Order of two Bloch levels at k = (1/2, 0, −1/2) in a monoclinic lattice with space group P2₁

A particle in the infinite continuum has H = −∇² + V, with

V = 0.5 C₁ − 0.4 C₂ + 0.4 C₃ − 0.3 C₄
C₁ = cos x
C₂ = sin x sin y
C₃ = cos z
C₄ = cos y sin z

The coordinates are the phases bᵢ·r of the cell's reciprocal basis, so ∇² = ∂x² + 0.5∂x∂z + 0.75∂y² + 2∂z², with energies in units of ħ²b₁²/2m. Reciprocal vectors G = (h, j, l) have integer entries, and |G|² = h² + 0.5hl + 0.75j² + 2l².

At Bloch vector k = (1/2, 0, −1/2), sector A is odd under (x, y, z) → (−x, y + π, −z). Sector B is even under (−x, y + π, −z). Bound their lowest levels, E_A and E_B, and Δ = E_B − E_A.

Bounds are rounded outwards (lower ones down, upper ones up). Percentages, and bounds on Δ for this V, come from the printed numbers.

Term by term V ≥ −(0.5×1 + 0.4×1 + 0.4×1 + 0.3×1) = −1.6, and subdividing the cell proves V ≥ v = −1.05.

Sector A has symmetrized waves of kinetic energy 0.625, 0.875, 1.375, …, of which 15 are needed.

function | kinetic energy t | mean square
f₁ = sin(x/2 − z/2) | 0.625 | 1/2
f₂ = sin(x/2 + z/2) | 0.875 | 1/2
f₃ = cos(x/2 − z/2) sin y | 1.375 | 1/4
f₄ = cos(x/2 + z/2) cos y | 1.625 | 1/4
f₅ = cos(x/2 + z/2) sin y | 1.625 | 1/4
f₆ = sin(3x/2 − z/2) | 2.375 | 1/2
f₇ = cos(3x/2 − z/2) sin y | 3.125 | 1/4
f₈ = sin(3x/2 + z/2) | 3.125 | 1/2
f₉ = cos(3x/2 + z/2) cos y | 3.875 | 1/4
f₁₀ = sin(x/2 − 3z/2) | 4.375 | 1/2
f₁₁ = cos(x/2 − 3z/2) cos y | 5.125 | 1/4
f₁₂ = sin(3x/2 − 3z/2) | 5.625 | 1/2
f₁₃ = sin(5x/2 − z/2) | 6.125 | 1/2
f₁₄ = cos(3x/2 − 3z/2) cos y | 6.375 | 1/4
f₁₅ = cos(5x/2 − z/2) sin y | 6.875 | 1/4

C₁f₁ = −(1/2) f₂ + (1/2) f₆
C₂f₁ = (1/2) f₅ − (1/2) f₇
C₃f₁ = (1/2) f₂ + (1/2) f₁₀
C₄f₁ = −(1/2) f₄ + (1/2) f₁₁
Vf₁ = −0.05 f₂ + 0.15 f₄ − 0.2 f₅ + 0.25 f₆ + 0.2 f₇ + 0.2 f₁₀ − 0.15 f₁₁
C₁f₆ = (1/2) f₁ + (1/2) f₁₃
C₂f₆ = (1/2) f₃ − (1/2) f₁₅
C₃f₆ = (1/2) f₈ + (1/2) f₁₂
C₄f₆ = −(1/2) f₉ + (1/2) f₁₄
Vf₆ = 0.25 f₁ − 0.2 f₃ + 0.2 f₈ + 0.15 f₉ + 0.2 f₁₂ + 0.25 f₁₃ − 0.15 f₁₄ + 0.2 f₁₅

So f₁ has energy θ = 0.625, and squared couplings (after normalization) w₂ = 0.05² = 0.0025, w₄ = 0.15²/2 = 0.01125, w₅ = 0.2²/2 = 0.02, w₆ = 0.25² = 0.0625, w₇ = 0.2²/2 = 0.02, w₁₀ = 0.2² = 0.04 and w₁₁ = 0.15²/2 = 0.01125. Orthogonal to f₁ and f₆, H ≥ t + v ≥ 0.875 − 1.05 = −0.175. So E = −0.179 is a lower bound if the Schur complement of H − E on f₁ and f₆ is nonnegative. Each other function lowers that by at most the product of its couplings over t + v − E, which leaves 1/2 × [[a, b], [b, c]], with
a = 0.804 − 0.0025/0.004 − 0.03125/0.754 − 0.02/2.254 − 0.04/3.504 − 0.01125/4.254 ≥ 0.1146
c = 2.554 − 0.02/0.504 − 0.04/2.254 − 0.01125/3.004 − 0.04/4.754 − 0.0625/5.254 − 0.01125/5.504 − 0.02/6.004 ≥ 2.4671
b = 0.25
As a > 0 and ac ≥ b², E_A ≥ −0.179. From above, f₁ + u f₆ has energy (0.625 + 0.5 u + 2.375 u²)/(1 + u²), and u = −0.14 gives E_A ≤ 0.590.

Sector B starts at t = 0.625, 0.875, 1.375, …, of which 14 are needed.

function | t | mean square
g₁ = cos(x/2 − z/2) | 0.625 | 1/2
g₂ = cos(x/2 + z/2) | 0.875 | 1/2
g₃ = sin(x/2 − z/2) sin y | 1.375 | 1/4
g₄ = sin(x/2 − z/2) cos y | 1.375 | 1/4
g₅ = sin(x/2 + z/2) sin y | 1.625 | 1/4
g₆ = sin(x/2 + z/2) cos y | 1.625 | 1/4
g₇ = cos(3x/2 − z/2) | 2.375 | 1/2
g₈ = sin(3x/2 − z/2) sin y | 3.125 | 1/4
g₉ = cos(3x/2 + z/2) | 3.125 | 1/2
g₁₀ = sin(3x/2 + z/2) sin y | 3.875 | 1/4
g₁₁ = cos(x/2 − 3z/2) | 4.375 | 1/2
g₁₂ = sin(x/2 − 3z/2) cos y | 5.125 | 1/4
g₁₃ = cos(x/2 + 3z/2) | 5.125 | 1/2
g₁₄ = sin(x/2 + 3z/2) cos y | 5.875 | 1/4

C₁g₁ = (1/2) g₂ + (1/2) g₇
C₂g₁ = (1/2) g₅ + (1/2) g₈
C₃g₁ = (1/2) g₂ + (1/2) g₁₁
C₄g₁ = (1/2) g₆ − (1/2) g₁₂
Vg₁ = 0.45 g₂ − 0.2 g₅ − 0.15 g₆ + 0.25 g₇ − 0.2 g₈ + 0.2 g₁₁ + 0.15 g₁₂
C₁g₂ = (1/2) g₁ + (1/2) g₉
C₂g₂ = (1/2) g₃ + (1/2) g₁₀
C₃g₂ = (1/2) g₁ + (1/2) g₁₃
C₄g₂ = −(1/2) g₄ + (1/2) g₁₄
Vg₂ = 0.45 g₁ − 0.2 g₃ + 0.15 g₄ + 0.25 g₉ − 0.2 g₁₀ + 0.2 g₁₃ − 0.15 g₁₄

Here θ = 0.625, and w₂ = 0.45² = 0.2025, w₅ = 0.2²/2 = 0.02, w₆ = 0.15²/2 = 0.01125, w₇ = 0.25² = 0.0625, w₈ = 0.2²/2 = 0.02, w₁₁ = 0.2² = 0.04 and w₁₂ = 0.15²/2 = 0.01125. Keeping g₁ and g₂, with E = 0.11 below 1.375 − 1.05:
a = 0.515 − 0.03125/0.465 − 0.0625/1.215 − 0.02/1.965 − 0.04/3.215 − 0.01125/3.965 ≥ 0.37
c = 0.765 − 0.03125/0.215 − 0.0625/1.965 − 0.02/2.715 − 0.04/3.965 − 0.01125/4.715 ≥ 0.568
b = 0.45
As a > 0 and ac ≥ b², E_B ≥ 0.11. From above, g₁ + u g₂ has energy (0.625 + 0.9 u + 0.875 u²)/(1 + u²), and u = −0.76 gives E_B ≤ 0.29.

So far −0.48 ≤ Δ ≤ 0.469, which leaves the order open. Now let P project on a sector's n functions of least kinetic energy, listed above or not. Ritz's upper bound ignores the rest. Schur's lower bound keeps the couplings to them, but lowers V to −1.05 among them. Aronszajn's lowers W = V + 1.05 ≥ 0 to WP(PWP)⁻¹PW, and also bounds the second level, which Temple's inequality needs.

sector | n | Ritz (upper) | Schur | Aronszajn | Temple | (upper − best lower)/splitting | time
A | 1 | 0.63 | −0.18 | −0.18 | no bound | 261% | 5 ms
A | 4 | 0.62 | 0.26 | 0.39 | no bound | 74% | 4 ms
A | 10 | 0.539 | 0.517 | 0.518 | 0.236 | 6.8% | 5 ms
A | 22 | 0.5240 | 0.5224 | 0.5225 | 0.4922 | 0.48% | 6 ms
A | 49 | 0.522758 | 0.522734 | 0.522734 | 0.521642 | 0.0077% | 10 ms
A | 108 | 0.52273630 | 0.52273618 | 0.52273618 | 0.52272842 | 3.9×10⁻⁵% | 27 ms
B | 1 | 0.63 | −0.40 | −0.23 | no bound | 277% | 5 ms
B | 4 | 0.273 | 0.156 | 0.174 | −0.235 | 32% | 5 ms
B | 10 | 0.228 | 0.207 | 0.209 | 0.147 | 6.1% | 5 ms
B | 22 | 0.2137 | 0.2115 | 0.2116 | 0.2017 | 0.68% | 6 ms
B | 49 | 0.211950 | 0.211929 | 0.211929 | 0.211695 | 0.0068% | 13 ms
B | 108 | 0.21193086 | 0.21193066 | 0.21193066 | 0.21192728 | 6.4×10⁻⁵% | 26 ms

Hence −0.31080564 ≤ Δ ≤ −0.31080532, and B is lower. Among all the levels at this k (uncertified), E_A is band 2 and E_B is band 1.

First-order perturbation theory gives Δ = 0, missing the splitting. Second order gives 0.625 − 0.0025/0.25 − 0.03125/1 − 0.0625/1.75 − 0.02/2.5 − 0.04/3.75 − 0.01125/4.5 ≈ 0.5269 for A, which is provably too high, by about 1.3% of |Δ|. For B it gives 0.625 − 0.2025/0.25 − 0.03125/1 − 0.0625/1.75 − 0.02/2.5 − 0.04/3.75 − 0.01125/4.5 ≈ −0.2731, which is provably too low, by about 156% of |Δ|.

With λV in place of V, the two unrounded second-order sums predict Δ ≈ −0.8 λ².

λ | predicted | certified Δ
−1 | −0.800 | [−0.311, −0.310]
0.25 | −0.0500 | [−0.0424, −0.0423]
0.5 | −0.200 | [−0.128, −0.127]
1 | −0.800 | [−0.311, −0.310]
2 | −3.20 | [−0.543, −0.542]
4 | −12.8 | [−0.575, −0.574]